Is there a gap in a qubit chain with the moves 010 ↔ 100 and 011 ↔ 110?

Each site of an infinite chain has the states |0⟩, |1⟩, and H = Σhᵢ, where hᵢ acts on 3 consecutive sites as P₁ + P₂, with orthogonal projectors on
P₁: |010⟩ − 2|100⟩
P₂: 3|011⟩ − 2|110⟩
Bound Δ, the infimum of the positive spectrum over all finite defects and domain walls between zero-energy states.

All bounds are rounded outwards (lower ones down, upper ones up). The percentage width comes from the printed bounds, as does the percentage after “at least”, which is rounded down.

The moves conserve the count N(1). Up to period 3, the repeating patterns on which no term acts are 0 and 1.

Upper bounds. H maps a finite defect in such patterns only to other shapes and positions of it, and any positive level among these is at least Δ (z is the Bloch phase per step, tried at ±1). A search of hundreds of defects for low levels gave these examples:
- …000 1 000… only hops, in steps of 1. On it 5H = 5 − 2z − 2z⁻¹. At z = 1 this is 1/5.
- …111 0 111… only hops, in steps of 2. On it 13H = 13 − 6z − 6z⁻¹. At z = 1 this is 1/13.

On 4 sites, h₁+h₂ splits the strings on which it acts into connected classes:
0010 0100 1000: [[1,−2,0], [−2,5,−2], [0,−2,4]]/5, eigenvalues 0, 3/5, 7/5
0011 0110 1010 1100: [[45,−30,0,0], [−30,65,0,−30], [0,0,13,−26], [0,−30,−26,72]]/65, characteristic polynomial x(x − 1)(845x² − 1690x + 457), eigenvalues 0, (65 − 2√485)/65, 1, (65 + 2√485)/65
0101 1001 (and 2 more with this spectrum): [[1,−2], [−2,4]]/5, eigenvalues 0, 1

On 5 sites, h₁+h₂+h₃ has these classes:
00010 00100 01000 10000: [[1,−2,0,0], [−2,5,−2,0], [0,−2,5,−2], [0,0,−2,4]]/5, characteristic polynomial x(x − 1)(25x² − 50x + 17), eigenvalues 0, (5 − 2√2)/5, 1, (5 + 2√2)/5
00011 00110 01010 01100 10010 10100 11000: [[45,−30,0,0,0,0,0], [−30,65,0,−30,0,0,0], [0,0,26,−26,−26,0,0], [0,−30,−26,117,0,0,−30], [0,0,−26,0,65,−26,0], [0,0,0,0,−26,65,−26], [0,0,0,−30,0,−26,72]]/65, eigenvalues 0.0300, 0.321, 0.575, 0.915, …
00101 01001 10001: [[1,−2,0], [−2,5,−2], [0,−2,4]]/5, eigenvalues 0, 3/5, 7/5
00111 01101 10101 11001: [[45,−30,0,0], [−30,65,0,−30], [0,0,13,−26], [0,−30,−26,72]]/65, characteristic polynomial x(x − 1)(845x² − 1690x + 457), eigenvalues 0, (65 − 2√485)/65, 1, (65 + 2√485)/65
01011 01110 10011 10110 11010 11100: [[58,−30,−26,0,0,0], [−30,65,0,0,−30,0], [−26,0,97,−30,0,0], [0,0,−30,65,0,−30], [0,−30,0,0,33,−26], [0,0,0,−30,−26,72]]/65, eigenvalues 0, 7/13 (×2), 19/13 (×2), 2
01111 11011 11110: [[9,−6,0], [−6,13,−6], [0,−6,4]]/13, eigenvalues 0, 7/13, 19/13
10111 11101: [[9,−6], [−6,4]]/13, eigenvalues 0, 1

Lower bounds. Let εₘ be the least nonzero level of m consecutive terms with open ends. Terms more than 2 apart commute, so their products are ≥ 0, and ‖h‖ ≤ 1. Squaring the block and adding its translates, as Knabe did, then gives Δ ≥ (mεₘ − 2²)/(m − 2), which no length below makes positive. More flexibly, a semidefinite program makes Σᵢⱼhᵢhⱼ/(m − |i − j|) − γΣhᵢ/m + Y⊗1 − 1⊗Y ≥ 0 on the block, where Y acts on the excited states of m − 1 terms, within each class of strings that they connect. Over all translates Y cancels and only distant products are missing, so H² ≥ γH and Δ ≥ γ.
m | largest matrix | εₘ ≥ | in the class of | unknowns in Y | γ | seconds
3 | 7 | 0.0299 | 00011 | 12 | fails (≈ −0.42) | 0.03
4 | 13 | 0.0299 | 001011 | 62 | fails (≈ −0.35) | 0.04
5 | 24 | 0.0250 | 0001111 | 258 | 0.0769230 | 0.1
6 | 46 | 0.0243 | 00101111 | – | not run | 0.02
7 | 86 | 0.0216 | 000111111 | – | not run | 0.03
8 | 166 | 0.0212 | 0010111111 | – | not run | 0.07
9 | 314 | 0.0200 | 00011111111 | – | not run | 0.2

What mattered at m = 5. Each version of that inequality is limited by a worst block state (uncertified), whose products at distance 0, 1, … add up to about the best γ, in units of its energy. With Y = 0 it has 6, 37, 15, 42, ≈0% of its energy on successive terms, whereas Y forces equal shares.
version | % of its energy in the leading parts of h | products by distance | γ
Y = 0 | P₁: 62, P₂: 38 | 1.000, −0.345, −1.146, 0.011, ≈0 | none
no products beyond distance 2 | P₂: 75, P₁: 25 | 1.0000, −0.2172, −0.7713 | 0.0115
full | P₂: 100 | 1.0000, ≈0, −0.9231, ≈0, ≈0 | 0.0769230

So 0.0769230 ≤ Δ ≤ 1/13, a width of under 0.001% of the upper bound. The level ε₉ ≤ 0.0201, with <1, <1, 2, 3, 8, 10, 33, 17, 27% of its energy on successive terms, lies at least 73% below Δ: the ends put it inside the bulk gap.